Cluster expansion of a lattice gas on the lattice of corner-sharing octahedra: how to share the energy among clusters

The infinite lattice of corner-sharing octahedra consists of the integer points (x, y, z) with exactly one odd coordinate, with metric R² = x² + y² + z². Each site has an occupation n = 0 or 1, and H = Σ V nᵢnⱼ + Σ W nᵢnⱼnₖ + Σ Y nᵢnⱼnₖnₗ − Σ μ nᵢ, counting each pair once, with couplings labelled by symmetry class. W acts on every image of the equilateral triangle (1,0,0), (0,1,0), (0,0,1) (8/3 per site). Y acts on every image of the tetrahedron (−1,0,0), (1,0,0), (0,1,0), (0,0,1) (4 per site).

class | R² | example | pairs per site
1 | 2 | (1,0,0) to (0,1,0) | 4
2 | 4 | (0,1,0) to (2,1,0), ends share 2 class-1 neighbours | 2
2′ | 4 | (−1,0,0) to (1,0,0), ends share 4 class-1 neighbours | 1

Bound the ground-state energy per site, E₀, for (V₁, V₂, V₂′, W, Y, μ) = (4, −1, 1, −1, 1, 16), (10, 2, 7, 3, −4, 53) and (6, 3, 1, −1, −1, 35).

With spatial averages θ = ⟨n⟩, P = ⟨nᵢnⱼ⟩, T = ⟨nᵢnⱼnₖ⟩ and U = ⟨nᵢnⱼnₖnₗ⟩, the energy per site is E = 4V₁P₁ + 2V₂P₂ + V₂′P₂′ + (8/3)WT + 4YU − μθ. If a cluster's energy ε averages to E over its symmetry images, then E₀ ≥ min ε. Equal shares divide each coefficient by the number of such terms in the cluster. Optimized shares, from a linear program, move weight between terms that are congruent under the lattice's symmetries. Consistent marginals also allow differences of congruent products that are not in H, which average to zero too. Every bound is checked exactly on all states. The clusters need not be nested, and a site's letter also stands for its value.

sites | cluster | terms in θ, P₁, P₂, P₂′, T, U | states up to symmetry
6 | a (0,0,−1), b (1,0,0), c (0,1,0), d (2,1,0), e (1,2,0), f (0,0,1) | 6, 8, 2, 1, 2, 1 | 30
9 | a (0,0,−1), b (2,0,−1), c (0,−1,0), d (2,−1,0), e (1,0,0), f (0,1,0), g (2,1,0), k (0,0,1), l (2,0,1) | 9, 16, 4, 4, 8, 8 | 68
11 | a (0,0,−1), b (2,0,−1), c (0,−1,0), d (2,−1,0), e (−1,0,0), f (1,0,0), g (3,0,0), k (0,1,0), l (2,1,0), m (0,0,1), o (2,0,1) | 11, 24, 4, 6, 16, 24 | 246
12 | a (0,0,−1), b (2,0,−1), c (0,−1,0), d (2,−1,0), e (−1,0,0), f (1,0,0), g (3,0,0), k (0,1,0), l (2,1,0), m (1,2,0), o (0,0,1), p (2,0,1) | 12, 26, 5, 6, 16, 24 | 1344

The 6-site cluster can be checked by hand. The table below lists its states up to symmetry, with their sums of the terms in θ, P₁, P₂, P₂′, T, U, and their energies.
For (4, −1, 1, −1, 1, 16), equal shares for (θ, P₁, P₂, P₂′, T, U) are (−8/3, 2, −1, 1, −4/3, 4), which gives ε₁ ≥ −23/3. Adding −(11/12)(a + f) + (8/3)(d + e) − (7/4)(b + c) − 2de + (5/6)(ab + ac + bf + cf) − (bd + ce) + (2/3)bc, which averages to 0, gives ε₁′ ≥ −37/6.
For (10, 2, 7, 3, −4, 53), equal shares are (−53/6, 5, 2, 7, 4, −16), which gives ε₂ ≥ −70/3. Adding −(5/3)(a + f) + (29/6)(d + e) − (19/6)(b + c) − de + (3/2)(ab + ac + bf + cf) − 3(bd + ce) + bc, which averages to 0, gives ε₂′ ≥ −18.
For (6, 3, 1, −1, −1, 35), equal shares are (−35/6, 3, 3, 1, −4/3, −4), which gives ε₃ ≥ −58/3. Adding 3(a + f) + (5/6)(d + e) − (23/6)(b + c) − de − (1/6)(ab + ac + bf + cf) − (bd + ce) + (11/3)bc, which averages to 0, gives ε₃′ ≥ −38/3.

abcdef | sums of its terms | 3ε₁ | 12ε₁′ | 6ε₂ | 2ε₂′ | 6ε₃ | 6ε₃′
000000 | 0, 0, 0, 0, 0, 0 | 0 | 0 | 0 | 0 | 0 | 0
000001 | 1, 0, 0, 0, 0, 0 | −8 | −43 | −53 | −21 | −35 | −17
000010 | 1, 0, 0, 0, 0, 0 | −8 | 0 | −53 | −8 | −35 | −30
000011 | 2, 0, 0, 0, 0, 0 | −16 | −43 | −106 | −29 | −70 | −47
000110 | 2, 1, 0, 0, 0, 0 | −10 | 0 | −76 | −8 | −52 | −48
000111 | 3, 1, 0, 0, 0, 0 | −18 | −43 | −129 | −29 | −87 | −65
001000 | 1, 0, 0, 0, 0, 0 | −8 | −53 | −53 | −24 | −35 | −58
001001 | 2, 1, 0, 0, 0, 0 | −10 | −62 | −76 | −32 | −52 | −58
001010 | 2, 1, 0, 0, 0, 0 | −10 | −41 | −76 | −28 | −52 | −76
001011 | 3, 2, 0, 0, 0, 0 | −12 | −50 | −99 | −36 | −69 | −76
001100 | 2, 0, 1, 0, 0, 0 | −19 | −65 | −94 | −28 | −52 | −70
001101 | 3, 1, 1, 0, 0, 0 | −21 | −74 | −117 | −36 | −69 | −70
001110 | 3, 2, 1, 0, 0, 0 | −15 | −53 | −87 | −24 | −51 | −76
001111 | 4, 3, 1, 0, 0, 0 | −17 | −62 | −110 | −32 | −68 | −76
011000 | 2, 1, 0, 0, 0, 0 | −10 | −74 | −76 | −36 | −52 | −76
011001 | 3, 3, 0, 0, 1, 0 | −10 | −65 | −45 | −23 | −59 | −67
011010 | 3, 2, 1, 0, 0, 0 | −15 | −74 | −87 | −36 | −51 | −76
011011 | 4, 4, 1, 0, 1, 0 | −15 | −65 | −56 | −23 | −58 | −67
011110 | 4, 4, 2, 0, 0, 0 | −14 | −74 | −68 | −28 | −32 | −64
011111 | 5, 6, 2, 0, 1, 0 | −14 | −65 | −37 | −15 | −39 | −55
100001 | 2, 0, 0, 1, 0, 0 | −13 | −74 | −64 | −28 | −64 | −28
100011 | 3, 0, 0, 1, 0, 0 | −21 | −74 | −117 | −36 | −99 | −58
100111 | 4, 1, 0, 1, 0, 0 | −23 | −74 | −140 | −36 | −116 | −76
101001 | 3, 2, 0, 1, 0, 0 | −9 | −59 | −57 | −26 | −63 | −52
101011 | 4, 3, 0, 1, 0, 0 | −11 | −47 | −80 | −30 | −80 | −70
101101 | 4, 2, 1, 1, 0, 0 | −20 | −71 | −98 | −30 | −80 | −64
101111 | 5, 4, 1, 1, 0, 0 | −16 | −59 | −91 | −26 | −79 | −70
111001 | 4, 5, 0, 1, 2, 1 | 5 | 4 | −68 | −28 | −84 | −76
111011 | 5, 6, 1, 1, 2, 1 | 0 | 4 | −79 | −28 | −83 | −76
111111 | 6, 8, 2, 1, 2, 1 | 1 | 4 | −60 | −20 | −64 | −64

For (4, −1, 1, −1, 1, 16), take vacancies only where z ≡ 1 mod 2 (3-site cell, space group P4/mmm). Its moments (θ, P₁, P₂, P₂′, T, U) are (2/3, 1/3, 2/3, 2/3, 0, 0), so E₀ ≤ −6. The table gives a lowest state of each cluster under equal shares, and its lower bounds. Gaps, in brackets, are relative to the ordering energy (a uniformly random configuration’s energy minus this one’s), −13/3 + 6 = 5/3. An entry “same” repeats the bound to its left.

sites | lowest state | equal | optimized | marginals
6 | 100111 | −23/3 (100%) | −37/6 (10%) | same
9 | 001101111 | −23/3 (100%) | −109/18 (3.3%) | −6
11 | 11110001111 | −84/11 (98%) | −6 | same
12 | 111100000111 | −503/65 (104%) | −6 | same

So E₀ = −6. On 6 sites equal shares pick 100111, which, averaged over the cluster's symmetries, gives ⟨b⟩ = 0 but ⟨a⟩ = 1, although these are congruent. On 9 sites optimized shares still allow 000010011 (2/9), 001101111 (4/9) and 001111100 (1/3), which give ⟨aek⟩ = 1/6 but ⟨acf⟩ = 1/9.

For (10, 2, 7, 3, −4, 53), take particles only at (0,1,0), (1,2,0), (0,0,1), (1,2,2), (0,3,2), (0,0,3), with periods (2,0,2), (2,0,−2), (0,4,0) (12-site cell, space group P4₂/nnm). Its moments are (1/2, 1/6, 1/6, 1/3, 0, 0), so E₀ ≤ −101/6. Gaps, in brackets, are relative to the ordering energy, −55/4 + 101/6 = 37/12.

sites | lowest state | equal | optimized | marginals
6 | 100111 | −70/3 (211%) | −18 (38%) | same
9 | 011001001 | −361/18 (105%) | −305/18 (3.6%) | −101/6
11 | 01101011001 | −219/11 (99.8%) | −101/6 | same
12 | 011010110101 | −3259/156 (132%) | −101/6 | same

So E₀ = −101/6.

For (6, 3, 1, −1, −1, 35), take particles only at (1,0,0), (3,0,0), (0,1,0), (0,3,0), (0,0,1), (0,0,3), with periods (2,2,2), (2,−2,2), (−2,2,2) (12-site cell, space group Im-3m). Its moments are (1/2, 1/4, 0, 1/2, 1/4, 1/4), so E₀ ≤ −38/3. Gaps, in brackets, are relative to the ordering energy, −31/3 + 38/3 = 7/3.

sites | lowest state | equal | optimized | marginals
6 | 100111 | −58/3 (286%) | −38/3 | same
9 | 011001001 | −271/18 (102%) | −383/30 (4.3%) | −38/3
11 | 01101011001 | −487/33 (90%) | −51/4 (3.6%) | −38/3
12 | 011010110101 | −2413/156 (120%) | −38/3 | same

So E₀ = −38/3.

The linear programs for the two largest clusters took 0.1 s on 11 sites and 1 s on 12 sites.